Raising a lower bound with batches of operators: one C–N σ bond and one N=S bond of the molecule CN=S with its C–N bond stretched to 2.00 Å

The molecule CH₃NS (SMILES CN=S), with its C–N bond stretched from 1.42 to 2.00 Å. Bond lengths in Å: N–S 1.55. We keep 6 electrons in 6 atom-centred combinations of RHF/6-31G* orbitals, and freeze the other 26. They are 1 = sp(N→S), 2 = sp(S→N), 3 = sp(C→N), 4 = sp(N→C), 5 = p(N), 6 = p(S).

Let a_p and b_p remove an up and a down electron from orbital p, and E_pq = a_p†a_q + b_p†b_q. Then H = Σ h_pq E_pq + ½ Σ (pq|rs) (E_pq E_rs − δ_qr E_ps) is defined by these rounded integrals, with h_pq = h_qp and (pq|rs) = (qp|rs) = (rs|pq). Any others are set to zero. That can drop small repulsion integrals. With that and the rounding, this H is only a model of the active space. Energies are in millihartree.
h11 = −3411, h22 = −2396, h33 = −1768, h44 = −2957, h55 = −2896, h66 = −2068, h12 = −573, h13 = −21, h14 = −137, h23 = −14, h24 = −28, h34 = −168, h56 = −110
(11|11) = 950, (11|22) = 484, (11|33) = 287, (11|44) = 693, (11|55) = 706, (11|66) = 359, (22|22) = 583, (22|33) = 213, (22|44) = 364, (22|55) = 377, (22|66) = 468, (33|33) = 636, (33|44) = 360, (33|55) = 297, (33|66) = 190, (44|44) = 774, (44|55) = 651, (44|66) = 293, (55|55) = 716, (55|66) = 308, (66|66) = 482
(12|12) = 23, (14|14) = 67, (15|15) = 77, (16|16) = 2, (23|23) = 2, (24|24) = 6, (25|25) = 6, (26|26) = 49, (34|34) = 10, (45|45) = 47, (56|56) = 6
(11|12) = 37, (11|13) = 9, (11|14) = 5, (11|23) = −6, (11|24) = 5, (11|34) = −16, (11|56) = −2, (22|12) = 44, (22|13) = 4, (22|23) = −9, (22|24) = −14, (22|34) = −2, (22|56) = 9, (33|12) = 5, (33|13) = −2, (33|14) = 15, (33|24) = 13, (33|34) = 3, (44|12) = 5, (44|13) = 6, (44|14) = 30, (44|24) = 20, (44|34) = −5, (44|56) = −14, (55|12) = 11, (55|13) = 7, (55|23) = −3, (55|24) = 12, (55|34) = −11, (55|56) = −12, (66|12) = 15, (66|13) = 3, (66|14) = 2, (66|23) = −6, (66|24) = −11, (66|34) = −2
(12|14) = 2, (12|24) = −3, (12|34) = 2, (12|56) = 8, (13|14) = −4, (14|23) = 4, (14|24) = 2, (14|34) = 5, (15|16) = 4, (15|25) = 7, (15|26) = 19, (15|45) = 19, (15|46) = −2, (16|25) = 3, (16|26) = 2, (23|24) = 2, (24|56) = −2, (25|26) = 12, (25|45) = 4, (26|45) = 3, (26|46) = −2, (34|56) = 2, (45|46) = −3

E₀ is the lowest energy of this finite-basis H for 6 electrons with total spin 0. ⟨H⟩ is linear in the moments γ_pq = ⟨E_pq⟩ and Γ(pq|rs) = ⟨E_pq E_rs⟩ − δ_qr γ_ps, the spin-free one- and two-electron reduced density matrices (RDMs). As H is real, we can take the state to be real, with γ_pq = γ_qp and Γ(pq|rs) = Γ(rs|pq) = Γ(qp|sr). Minimizing ⟨H⟩ over all values of the moments that meet a chosen set of necessary conditions is a semidefinite program, and gives a lower bound (the variational 2-RDM method, or bootstrap).

Our operators are the excitations E_pq, the triplet excitations M_pq = √6 b_p†a_q, the singlet pairs S_pq = b_q a_p + b_p a_q, the triplet pairs T_pq = √6 a_q a_p, the hole pairs S† and T†, and c_p = √2 a_p and c†. The square roots only clear fractions. Averaging a state over all directions of its spin leaves γ and Γ unchanged, so we always do so, for trial states too. Then γ and Γ determine the averages of our operators' products.

The N-representability conditions that we impose are:
- Sum rules, two for the number of electrons and one for the total spin: Σ γ_pp = 6, Σ_r Γ(pq|rr) = 5γ_pq and Σ_r Γ(pr|rq) = −γ_pq.
- Box bounds: 0 ≤ γ_pp ≤ 2, 0 ≤ Γ(pp|qq) ≤ 4, and any other γ is within ±1 and Γ within ±2.
- ⟨A†A⟩ ≥ 0 for each single operator A above.
- The square O†O has ⟨O†O⟩ ≥ 0 for every real combination O of the operators in a chosen basis, so that their moment matrix ⟨A†B⟩ is positive semidefinite. It has a block for each type of operator, and the constant 1 counts as type E. Complete blocks give the P (S, T), Q (S†, T†) and G (E, M) conditions.

This H is small enough to diagonalize, so we do that first. To make a trial state, we take the main kets of the exact lowest state, and optimize and round their amplitudes. This trial state, which we don't normalize, gives an upper bound. In its kets, pq creates the singlet pair a_p†b_q† + a_q†b_p†, and pp creates a_p†b_p†.
ψ = 50|11 34 56⟩ + 47|12 34 56⟩ + 40|12 44 56⟩ + 38|11 34 66⟩ + 37|11 44 56⟩ + 37|11 44 66⟩ + 31|22 34 56⟩ + 29|12 44 66⟩ + 29|22 44 56⟩ + 27|11 33 56⟩ + 26|12 34 55⟩ + 26|12 34 66⟩ + 23|11 34 55⟩ + 23|22 34 55⟩ + 21|12 33 56⟩ + 19|12 44 55⟩ + 19|22 44 55⟩ + 17|11 33 66⟩ + 17|22 44 66⟩ + 15|11 33 55⟩ + 15|11 44 55⟩ + 15|12 33 55⟩ + 13|22 34 66⟩ + 12|22 33 55⟩ + 12|22 33 56⟩ + 10|12 33 66⟩ + 5|11 36 45⟩ + 5|12 36 45⟩ − 4|11 23 56⟩ + 4|22 33 66⟩ − 3|13 44 56⟩ + 3|15 26 34⟩ + 3|15 26 44⟩ + 3|22 36 45⟩ − 3|23 44 56⟩ − 2|11 23 55⟩ − 2|11 24 56⟩ + 2|13 22 56⟩ − 2|13 44 66⟩
Its energy is U ≈ −10873.173, and its correlation energy, counted from the determinant of its most occupied natural orbitals, is 103. The orbitals hold 1.20, 0.80, 0.83, 1.17, 0.95 and 1.05 electrons. By the gap we mean U minus the lower bound, and by a gain or loss a rise or fall of the lower bound. We also solve with complete blocks beforehand, and use that bound and E₀ to judge our progress and decide when to stop.

We start with these operators in the basis:
Complete blocks: E, M
The bound is then −10894.68.

For a large molecule, one solve for each operator is too slow, so here we add batches of up to 7. A candidate is an operator or small group that would give its block a negative eigenvalue at the minimizer, and its square is that of the lowest eigenvector. In each round we shortlist up to 80 candidates, by cheap estimates that use ψ. Choices are made before rounding, and ties or very near ties are broken arbitrarily. Gains, losses and computed bounds follow from the rounded gaps, so a very small gain or loss shows as zero. Moments, matrix entries, weights and other diagnostics are each rounded from unrounded values, so they can disagree in the last digits, or show as zero when small. Numbers are computed in floating point unless they are called proved. Proved bounds are rounded outwards, and the windows between them come from the printed numbers, as do percentages. By the minimizer we mean the optimal moments, taken near their analytic centre if they aren't unique.

If a square averages to −v at the minimizer, forcing it up to zero should raise the bound by about kv²/2, where k is its stiffness. A new operator often gains more than that, since it allows other squares too. One extra solve gives the stiffness of every square: 1/k = gᵀ(∇²Φ)⁻¹g, where g is the gradient of that average with respect to the independent moments, and Φ = −μ Σ log det is the interior-point solver's barrier, summed over the blocks and scalar inequalities, at the central path's point with μ = gap/200.

Candidates can overlap, if they push the minimizer the same way. With C_ij = g_iᵀ(∇²Φ)⁻¹g_j, the overlap of two is C_ij/√(C_ii C_jj), and a batch's joint estimate is the maximum of w·v − wᵀCw/2 over weights w ≥ 0. We fill batches in several ways: by violation per operator, by estimate per operator, by whatever adds most to the joint estimate per operator, and by estimate within each of the two most promising blocks, if that gives a full batch that is new. To offset the factors √6, we divide the violations in blocks M, T and T† by 3 before comparing them. We then solve again for each batch and keep the best. The gains of single candidates and pairs are shown only for comparison, and the pairs are mostly those with the lowest and highest overlaps.

The dual solution is a certificate: it writes ⟨H⟩ as the bound plus nonnegative terms, such as weighted squares. A term's slack is its value in ψ, so the slacks add up to the gap and show where the bound, or ψ, falls short. In a tight certificate, an operator's square can therefore have a large weight only if the operator nearly annihilates ψ. A certificate's split into squares isn't unique, so squares that we quote in different places can come from different splits.

Round 1. The gap is 21.51.
Slack in each block or other part of the certificate, leaving out any that rounds to zero: single operators 0.4, E 13.3, M 7.8.
Terms with most slack, taking at most one from each block: the square of E15 + 0.98 E45 + 0.91 E54 + 0.46 E25 + … with weight 26 has 2.8; the square of M16 + 0.95 M52 − 0.73 M51 + 0.65 M26 + … with weight 12 has 2.1.
The off-diagonal moments that lower the minimizer's energy most, relative to ψ, are γ14 = 0.077 (0.044 in ψ; coefficient −274 in ⟨H⟩, counting every term with this moment), Γ(45|45) = −0.18 (0.00 in ψ; coefficient 47 in ⟨H⟩) and Γ(14|14) = −0.08 (0.00 in ψ; coefficient 67 in ⟨H⟩).
The candidates in any of the batches:
add | lowest eigenvector of the enlarged matrix | eigenvalue −v | eigenvector's square in ψ | k | kv²/2 | gain
S33, S55, S56, S66 | 0.6 S33 − 0.5 S56 + 0.5 S66 + 0.5 S55 | −0.20 | 0.12 | 78 | 1.6 | 2.08
S33, S56, S66 | 0.7 S66 + 0.5 S33 − 0.4 S56 | −0.13 | 0.11 | 100 | 0.85 | 1.24
S34†, S44†, S55†, S56† | 0.7 S44† + 0.6 S55† + 0.3 S56† + 0.2 S34† | −0.18 | 0.062 | 130 | 2.1 | 2.09
S44†, S55†, S56† | 0.7 S55† + 0.5 S44† + 0.4 S56† | −0.13 | 0.11 | 120 | 1.0 | 1.26
T34, T56 | 0.8 T34 − 0.6 T56 | −0.014 | 0.012 | 390 | 0.04 | 0.08
Some pairs of them:
one | other | overlap | gain from both
S33, S55, S56, S66 | S34†, S44†, S55†, S56† | 0.67 | 2.34
S33, S55, S56, S66 | S44†, S55†, S56† | 0.69 | 2.13
S33, S55, S56, S66 | T34, T56 | −0.37 | 2.48
The batches:
filled by | candidates | sum of estimates | joint estimate | gain
most violated | S33, S55, S56, S66; S44†, S55†, S56† | 2.6 | 1.6 | 2.13
highest estimates | S34†, S44†, S55†, S56†; S33, S56, S66 | 2.95 | 2.1 | 2.09
best joint estimate | S34†, S44†, S55†, S56†; T34, T56 | 2.14 | 2.6 | 2.42
We keep S34†, S44†, S55†, S56†, T34 and T56. To see why S55† and S56† go together, note that S55†|12 34 66⟩ = −S56†|12 34 56⟩. These kets have amplitudes 26 and 47 in ψ, so they cancel in S55† + 0.55 S56†. Its square averages to 0.052 in ψ, against 0.67 for S55† alone. The new certificate has S56† in the square of S44† + 0.48 S55† + 0.46 S34† + 0.19 S56†, with weight 18.

Round 2. The gap is 19.09.
The candidates in any of the batches:
add | eigenvector | −v | in ψ | k | kv²/2 | gain
S34, S44, S55, S56 | 0.6 S55 + 0.6 S44 − 0.4 S34 − 0.3 S56 | −0.092 | 0.021 | 240 | 1.0 | 0.91
S11† | 0.7 S44† + 0.5 S55† + 0.3 S11† + 0.3 S34† + … | −0.063 | 0.090 | 780 | 1.5 | 1.44
S11†, S12† | 0.6 S11† + 0.6 S44† + 0.4 S55† + 0.3 S12† + … | −0.10 | 0.058 | 580 | 2.9 | 2.94
S14† | 0.8 S44† + 0.4 S55† + 0.4 S34† + 0.1 S14† + … | −0.0070 | 0.029 | 4800 | 0.12 | 0.17
S22† | 0.8 S44† + 0.5 S55† + 0.3 S34† + 0.2 S22† + … | −0.037 | 0.065 | 1600 | 1.1 | 0.95
S22†, S66† | 0.7 S44† + 0.5 S66† + 0.3 S56† + 0.3 S34† + … | −0.084 | 0.068 | 180 | 0.64 | 1.45
S23† | 0.8 S44† + 0.4 S55† + 0.4 S34† + 0.09 S23† + … | −0.0062 | 0.030 | 5000 | 0.10 | 0.15
S33† | 0.6 S34† + 0.5 S44† + 0.5 S55† + 0.4 S33† + … | −0.013 | 0.026 | 500 | 0.04 | 0.13
S66† | 0.7 S44† + 0.6 S66† + 0.3 S56† + 0.3 S34† + … | −0.038 | 0.026 | 170 | 0.12 | 0.16
T13 | T34 − 0.1 T56 + 0.09 T13 | −0.013 | 0.014 | 4300 | 0.36 | 0.50
T14 | T34 − 0.1 T56 + 0.07 T14 | −0.0090 | 0.015 | 4800 | 0.19 | 0.34
T23 | T34 + 0.1 T23 − 0.1 T56 | −0.013 | 0.014 | 4000 | 0.34 | 0.50
T24 | T34 − 0.09 T56 + 0.08 T24 | −0.010 | 0.015 | 4500 | 0.23 | 0.39
Some pairs of them:
one | other | overlap | gain from both
S11†, S12† | S22†, S66† | 0.25 | 3.86
S14† | T14 | −0.09 | 0.54
T13 | T14 | 0.95 | 0.51
T14 | T24 | 0.96 | 0.39
The batches:
filled by | candidates | sum of estimates | joint estimate | gain
most violated | S11†; S22†, S66†; S34, S44, S55, S56 | 3.14 | 2.4 | 2.63
highest estimates | S11†, S12†; S22†; T13; T23; T24; T14 | 5.12 | 3.5 | 3.94
best joint estimate | S11†, S12†; T13; S34, S44, S55, S56 | 4.26 | 4.2 | 4.16
block S† only | S11†, S12†; S22†; S66†; S14†; S23†; S33† | 4.38 | 3.2 | 4.57
We keep S11†, S12†, S14†, S22†, S23†, S33† and S66†. The operator S22† + 1.2 S12† puts an electron into the bonding combination of sp(S→N) and sp(N→S), φ2 + 1.2φ1 (where φ_p is orbital p), which already holds 1.98 electrons. So its square averages to only 0.041 in ψ, against 1.3 for S22† alone. The new certificate has S22† in the square of S12† + 0.84 S11† + 0.48 S22† + 0.39 S44† + …, with weight 31, and its cross terms with S22† supply 60 of the coefficient 88 of Γ(12|22) in ⟨H⟩.

Round 3. The gap is 14.52.
Terms with most slack: the square of E15 − 0.54 E52 + 0.54 E54 + 0.52 E51 + … with weight 54 has 1.6; the square of S12† + 0.96 S44† + 0.94 S11† + 0.71 S34† + … with weight 16 has 1.5; the square of M33 + 0.73 M44 + 0.56 M66 + 0.51 M43 + … with weight 53 has 1.0.
Off the diagonal, the energy is lowered most by γ14 = 0.073 (0.044 in ψ; coefficient −274 in ⟨H⟩), Γ(14|14) = −0.029 (0.002 in ψ; coefficient 67 in ⟨H⟩), Γ(15|15) = −0.027 (0.000 in ψ; coefficient 77 in ⟨H⟩) and Γ(26|26) = −0.04 (0.00 in ψ; coefficient 49 in ⟨H⟩).
The candidates in any of the batches:
add | eigenvector | −v | in ψ | k | kv²/2 | gain
S33, S34, S55, S56 | 0.7 S33 + 0.6 S55 − 0.3 S56 − 0.3 S34 | −0.052 | 0.010 | 220 | 0.30 | 0.47
S13† | 0.5 S13† + 0.5 S55† + 0.4 S56† + 0.3 S23† + … | −0.013 | 0.022 | 1000 | 0.08 | 0.15
S24† | 0.5 S14† + 0.5 S24† + 0.5 S55† + 0.4 S56† + … | −0.015 | 0.019 | 1100 | 0.12 | 0.23
T12 | 0.8 T34 − 0.6 T12 − 0.3 T56 | −0.011 | 0.010 | 4300 | 0.26 | 0.43
T13 | T34 − 0.2 T56 + 0.08 T13 | −0.0093 | 0.012 | 5100 | 0.22 | 0.35
T14 | T34 − 0.3 T56 + 0.06 T14 | −0.0069 | 0.014 | 5200 | 0.12 | 0.25
T23 | T34 − 0.2 T56 + 0.1 T23 | −0.010 | 0.013 | 4600 | 0.23 | 0.40
T24 | T34 − 0.3 T56 + 0.07 T24 | −0.0077 | 0.014 | 5000 | 0.15 | 0.28
Some pairs of them:
one | other | overlap | gain from both
S33, S34, S55, S56 | T14 | −0.13 | 0.68
S13† | T12 | −0.08 | 0.60
T13 | T24 | 0.95 | 0.36
T14 | T24 | 0.97 | 0.29
The batches:
filled by | candidates | sum of estimates | joint estimate | gain
most violated | S24†; S33, S34, S55, S56; S13†; T12 | 0.76 | 0.81 | 1.15
highest estimates | T12; T23; T13; T24; S24†; T14; S13† | 1.18 | 0.51 | 0.93
best joint estimate | T12; S24†; S33, S34, S55, S56; T23 | 0.91 | 0.90 | 1.24
We keep S33, S34, S55, S56, S24†, T12 and T23.

Round 4. The gap is 13.28.
Slack by part: E 8.4, M 2.5, S 0.1, S† 1.7, T 0.6.
The candidates in any of the batches:
add | eigenvector | −v | in ψ | k | kv²/2 | gain
S11 | 0.8 S33 − 0.4 S34 + 0.3 S55 + 0.05 S11 + … | −0.0026 | 0.010 | 13000 | 0.04 | 0.05
S11, S12, S22, S44 | 0.5 S12 − 0.4 S55 − 0.4 S22 + 0.4 S34 + … | −0.067 | 0.016 | 500 | 1.1 | 1.28
S12, S22 | 0.6 S33 + 0.6 S22 − 0.4 S12 + 0.3 S55 + … | −0.038 | 0.014 | 530 | 0.38 | 0.34
S23 | 0.8 S33 − 0.4 S34 + 0.3 S55 + 0.04 S23 + … | −0.00040 | 0.0084 | 15000 | <0.01 | 0.01
S24 | 0.8 S33 − 0.4 S34 + 0.3 S55 + 0.04 S24 + … | −0.00063 | 0.0084 | 16000 | <0.01 | 0.01
S44 | 0.7 S55 + 0.5 S44 − 0.4 S34 − 0.4 S56 + … | −0.019 | 0.014 | 440 | 0.08 | 0.13
S66 | 0.6 S33 − 0.5 S56 + 0.4 S55 + 0.4 S66 + … | −0.0073 | 0.0058 | 390 | 0.01 | 0.01
S13† | 0.4 S13† + 0.4 S14† + 0.4 S55† + 0.4 S56† + … | −0.0060 | 0.016 | 1800 | 0.03 | 0.06
T14 | 0.8 T34 − 0.5 T12 − 0.4 T56 − 0.022 T14 + … | −0.00023 | 0.010 | 23000 | <0.01 | 0.01
T12†, T24†, T56† | 0.9 T12† + 0.5 T56† − 0.07 T24† | −0.0044 | 0.0074 | 9900 | 0.10 | 0.11
Some pairs of them:
one | other | overlap | gain from both
S11 | S24 | 0.84 | 0.06
S23 | S24 | 0.96 | 0.01
S44 | S66 | −0.26 | 0.16
T14 | T12†, T24†, T56† | 0.08 | 0.12
The batches:
filled by | candidates | sum of estimates | joint estimate | gain
most violated | S12, S22; S44; S66; S13†; S11; S24 | 0.54 | 0.49 | 1.59
highest estimates | S11, S12, S22, S44; T12†, T24†, T56† | 1.20 | 1.3 | 1.46
best joint estimate | S11, S12, S22, S44; S66; T14; S13† | 1.14 | 1.2 | 1.61
block S only | S11, S12, S22, S44; S66; S24; S23 | 1.11 | 1.2 | 1.51
We keep S11, S12, S22, S44, S66, S13† and T14. The operator S11 − 1.2 S12 takes an electron from the antibonding combination of sp(N→S) and sp(S→N), φ1 − 1.2φ2, which holds only 0.02 electrons. So its square averages to only 0.045 in ψ, against 1.3 for S11 alone. The new certificate has S11 in the square of S12 − 0.65 S22 − 0.53 S11 − 0.3 S44 + …, with weight 20, and its cross terms with S11 supply 13 of the coefficient 67 of Γ(14|14) in ⟨H⟩.

With 27 operators added, the bound is −10884.84 and the gap is 11.67. We stop here, because little is left to gain in this way.

To judge what completing one block would gain, we can add up kv²/2 over the negative eigenvectors that it would have at the last minimizer:
block | lowest eigenvalue | Σ kv²/2 | gain
S | −0.011 | 0.14 | 0.21
S† | −0.0080 | 0.05 | 0.05
T | −0.00075 | <0.01 | 0.03
T† | −0.0073 | 0.25 | 0.33
Completing every block, which gives all of P, Q and G, would leave a gap of 11.00. Adding the T1 and T2 conditions as well, ⟨O†O + OO†⟩ ≥ 0 for every cubic O, would leave 4.34.

The sum-of-squares certificate for the conditions that we chose, rounded to rational numbers and verified in exact arithmetic, proves E₀ ≥ −10884.85. These are some of its main squares:
weight | operator | slack
370 | E22 + 0.66 E66 + 0.45 E12 − 2.01 + … | 0.8
325 | E33 + 0.36 E43 + 0.22 E66 − 1.19 + … | 0.6
163 | E11 − 0.52 E12 + 0.36 E21 − 1.1 + … | 0.5
56 | M33 + 0.76 M44 + 0.74 M66 + 0.66 M55 + … | 0.6
38 | M22 + 0.67 M12 − 0.52 M21 − 0.31 M65 + … | 0.4
38 | S12† + 0.86 S11† + 0.41 S22† + 0.3 S44† + … | 0.4
Note that E33|12 34 56⟩ = |12 34 56⟩. So this ket of ψ is annihilated by E33 − 1. Its square averages to 0.34 in ψ, against 1.0 for E33 alone.

With the trial state, we have proved −10884.85 ≤ E₀ ≤ −10873.17, a window of 11.68, or 11% of ψ's correlation energy. Our earlier diagonalization gave E₀ ≈ −10877.09, so the lower bound is off by 7.76 and the upper by 3.92.